Quantum Max Cut on a graph with 5 vertices and 6 edges, with weights

On 5 qubits, hᵢⱼ = (1 − SWAPᵢⱼ)/2 projects on a singlet. Bound the top eigenvalue λ of Σ w hᵢⱼ over the 6 edges:
w = 3 on 1–4, 2–3, 3–5, 4–5
w = 2 on 3–4
w = 1 on 1–2

Bounds are rounded outwards (lower ones down, upper ones up). Percentages come from the printed bounds, and the share of λ that the matching achieves is rounded down.

Any state's score bounds λ from below. A maximum cut, {1,3,5} | {2,4}, misses 3–5, and scores 12/2 as a product state. Singlets on the matching 1–4, 3–5 leave 1/4 on the other edges, and score 6 + 9/4 = 8.25.

From above, a star of d edges has Σh ≤ (d+1)/2, so the positive parts of 2⟨h⟩ − 1 form a fractional matching. Its dual, yᵢ + yⱼ ≥ w with y = 5/2 on {3,4} and 1/2 on {1,2,5}, gives λ ≤ (15 + 6.5)/2 = 10.75.

Squares of Hermitian operators are nonnegative, and expand by h² = h and {hᵢⱼ, hᵢₖ} = (hᵢⱼ + hᵢₖ − hⱼₖ)/2. Images are under (1 2)(3 4).
  (3 − 2(h₁₂ + h₁₄))² = 9 − 6(h₁₂ + h₁₄) − 2h₂₄, weight 13, 2 images
  (7 − 5h₁₄ − h₃₄ − 4h₄₅)² = 49 − 32.5h₁₄ − 8.5h₃₄ − 28h₄₅ − 2.5h₁₃ − 10h₁₅ − 2h₃₅, weight 12, 2 images
  (3 − 2(h₃₄ + h₃₅ + h₄₅))² = 9 − 6(h₃₄ + h₃₅ + h₄₅), weight 18
The weighted sum is ≥ 0, with constant 2×13×9 + 2×12×49 + 18×9 = 1572. Dropping non-edges, each coefficient of −h should reach 156w:
  1–2: 2×13×6 = 156
  1–4, 2–3: 13×6 + 12×32.5 = 468
  3–4: 2×12×8.5 + 18×6 = 312
  3–5, 4–5: 12×2 + 12×28 + 18×6 = 468
So λ ≤ 1572/156 < 10.0770.

Diagonalization certifies 9.35410 ≤ λ ≤ 9.35411. Measured from the lower end, the stars are 15% off and these squares 7.7%. At level k of a hierarchy, a semidefinite program finds the best sum of squares of degree-k polynomials in Paulis or swaps:
  Pauli level 1 (6 moments): λ ≤ 11.7706, 26% off
  swap level 1 (15 moments): λ ≤ 9.3729, 0.20% off
  Pauli level 2 (15 moments): λ ≤ 9.35411, <0.001% off
  swap level 2 (15 moments): λ ≤ 9.35411, <0.001% off

Uncertified ⟨h⟩ at swap level 1 (in brackets, the top eigenstate), for one edge of each symmetry class: 0.30 (0.30) on 1–2, 0.89 (0.89) on 1–4, 0.32 (0.30) on 3–4, 0.52 (0.52) on 3–5.

Total spin 5/2 scores 0. For each lower total spin S, the top eigenvalue, and its bound from swap level 1 with ⟨hS²⟩ = S(S+1)⟨h⟩ imposed:
  S = 3/2, irrep [4,1], dimension 5 − 1 = 4: x/2 ≈ 5.703, where x² − 15x + 41 = 0; bound 5.703
  S = 1/2, irrep [3,2], dimension 10 − 5 = 5: x/2 ≈ 9.354, where x² − 24x + 99 = 0; bound 9.355
Only S = 1/2 has a bound reaching λ.

By the printed squares alone, the matching achieves 8.25/10.0770 ≥ 81.8% of λ.